Proving the ground-state spin of a six-site cluster with 10 bonds as a hopping varies

The six sites have one orbital each, and the 10 bonds are 1–2–3–4–5–6, 1–5, 2–4, 2–5, 2–6 and 4–6. The Hamiltonian is H = −t Σ hᵢⱼ + U Σ nᵢ↑nᵢ↓, where hᵢⱼ = Σσ (c†ᵢσ cⱼσ + h.c.) hops along a bond. Here t = −1 and U = 6, so energies are in units of |t|.

Let H(λ) be this Hamiltonian with the hopping on 4–6 multiplied by λ. E(S) is the finite model's lowest energy with four electrons and total spin S. Which spin is lowest at each point of 1 ≤ λ ≤ 2?

Lower bounds are rounded down, intervals where the spin is proved are rounded inwards, and those that contain a crossing outwards. Percentages come from the printed intervals.

Values on a grid prove nothing in between, but each E is a minimum of functions linear in λ, and so is concave. It therefore lies above the chord through any two lower bounds, between their points, and below the straight line ⟨H(λ)⟩ of any one trial state, whose slope is that state's hopping energy on the scaled bonds per unit λ. The lower bounds below come from verified Cholesky factorizations (the numbers of multiplets are 105 for S = 0 and 105 for S = 1; 0.06 s in all), and the lines from the lowest state at each point, rounded upwards.

λ | E(0) ≥ | line above E(0) | E(1) ≥ | line above E(1) | other spins ≥
1 | −4.8393 | −4.4831 − 0.356λ | −4.7208 | −4.0966 − 0.624λ | −4.2107
1.3 | −4.9739 | −4.2776 − 0.5355λ | −4.9547 | −3.7985 − 0.8893λ | −4.3390
1.36 | −5.0070 | −4.2346 − 0.5678λ | −5.0089 | −3.7599 − 0.9183λ | −4.3690
1.5 | −5.0916 | −4.1305 − 0.6406λ | −5.1417 | −3.6776 − 0.9759λ | −4.4446
2 | −5.4747 | −3.6904 − 0.892λ | −5.6736 | −3.3763 − 1.1485λ | −4.7707

The lines above E(1) from λ = 1.5 and 2 meet at λ ≈ 1.74565, at a height of −5.3812. The nearest rival chord, under E(0), is at −5.2798 there and clears both ends too, so S = 1 on that whole interval. Between λ = 1.3 and 1.36, the chord under E(1) minus the line −4.2776 − 0.5355λ above E(0) goes from 0.01905 to −0.00302, which gives S = 0 from 1.3 up to 1.351. Between λ = 1.36 and 1.3, the chord under E(0) minus the line −3.7599 − 0.9183λ above E(1) goes from 0.001788 to −0.02021, which gives S = 1 from 1.36 down to 1.3552. The points were chosen one at a time, each near the middle of a long stretch that was still open. Using every interval's chords and the lines from its two ends, they decide this much:

point added | proved | share of the range left open
1 and 2 | S = 0 on (1, 1.19); S = 1 on (1.62, 2) | 43%
1.5 | S = 0 on (1, 1.25); S = 1 on (1.4, 2) | 15%
1.3 | S = 0 on (1, 1.347); S = 1 on (1.365, 2) | 1.8%
1.36 | S = 0 on (1, 1.3537); S = 1 on (1.3552, 2) | 0.15%

The singlet and the triplet cross somewhere in 1.3537 ≤ λ ≤ 1.3552. At λ = 1.36 their lines' slopes are −0.5678 and −0.9183, so raising λ favours the triplet.